Delsarte–Yudin bounds for 13 particles on the sphere S⁵ with the soft-core repulsion 1/(1 + r⁶)

N = 13 classical particles lie on the unit sphere in ℝ⁶, and r is the chord between two. The energy E sums 1/(1 + r⁶) over all 78 pairs, and E₀ is its minimum. Particles may coincide.

Bounds are rounded outwards (lower ones down, upper ones up). Gaps and the slack on the trial come from the printed bounds, and shares of the slack are rounded so that they add up.

Write 1/(1 + r⁶) as f(t), with t = x·y = 1 − r²/2. The zonal polynomials of S⁵ are P₁ = t, P₂ = (6t² − 1)/5, P₃ = (8t³ − 3t)/5, P₄ = (80t⁴ − 48t² + 3)/35, P₅ = (24t⁵ − 20t³ + 3t)/7, … By the addition theorem, each structure factor S_k = 1 + (2/13) Σ_pairs P_k(t) is a sum of squares. For h = Σ c_k P_k,
E = 84.5 c₀ − 6.5 h(1) + Σ_pairs (f − h) + 6.5 Σ_(k≥1) c_k S_k,
so E₀ ≥ 84.5 c₀ − 6.5 h(1) if h ≤ f and c₁, c₂, … ≥ 0. Numerically f = 0.211 + 0.493 P₁ + 0.493 P₂ + 0.200 P₃ − 0.115 P₄ − 0.235 P₅ − 0.159 P₆ + … The negative P₄ term rules out h = f.

Linear programs find h, and interval arithmetic proves h ≤ f. The dual optimum (uncertified) gives a particle w partners at each contact point t, and its first negative S_k shows the least degree worth trying next.
degree | t (w) with w ≥ 0.01 | f(t) | lower bound | next S_k ≤ −0.002 (k ≤ 14) | seconds
1 | −0.083 (12) | 0.09 | 6.98 | S₂ = −1.3 | 0.03
2 | −1 (1.2), 0.015 (10.8) | 0.015, 0.116 | 8.266 | S₃ = −0.26 | 0.05
3 | −0.865 (1.5), 0.032 (10.5) | 0.019, 0.121 | 8.423 | – | 0.04

The best of 300 descents has, numerically, 2 kinds of site (8 + 5). Its pairs lie at t = −1 (×4), −0.809 (×5), 0 (×64), 0.309 (×5), where f = 0.01538, 0.02068, 0.1111, 0.2748 (at the unrounded t). Its S_k start 0, 0.031, 0, 2.6, 0.41, 1.1. Its verified energy gives 8.423 ≤ E₀ ≤ 8.650. Random positions average 16.460, so the correlation energy (the amount that the upper bound saves) is 7.810. Relative to the correlation energy, the gap is 21% at degree 1, 4.9% at 2 and 2.9% at 3.

A short certificate is exactly
h = 0.1727 + 0.367 P₁ + 0.31 P₂ + 0.102 P₃,
with h ≤ f proved on 12 subintervals. It has h(1) = 0.9517 against f(1) = 1, so E₀ ≥ 8.407. Its slack on the trial is 0.243. From unrounded values, S₂ supplies 25.5% of that. The table shares out the rest, assigning the trial's pairs to the nearest local minimum of f − h.
t | P₁, P₂, P₃ | f | h | pairs | share of slack
−0.873 | −0.873, 0.715, −0.541 | 0.0187 | 0.0187 | 9 | 3.4%
0.033 | 0.033, −0.199, −0.02 | 0.1214 | 0.1212 | 69 | 71.1%
1 | 1, 1, 1 | 1.0000 | 0.9517 | 0 | 0%

The same h gives E₀ ≥ 0.08635N² − 0.47585N for every N.
N | lower | upper
11 | 5.214 | 5.501
12 | 6.7242 | 6.7590
13 | 8.407 | 8.650
14 | 10.262 | 10.634
15 | 12.291 | 12.757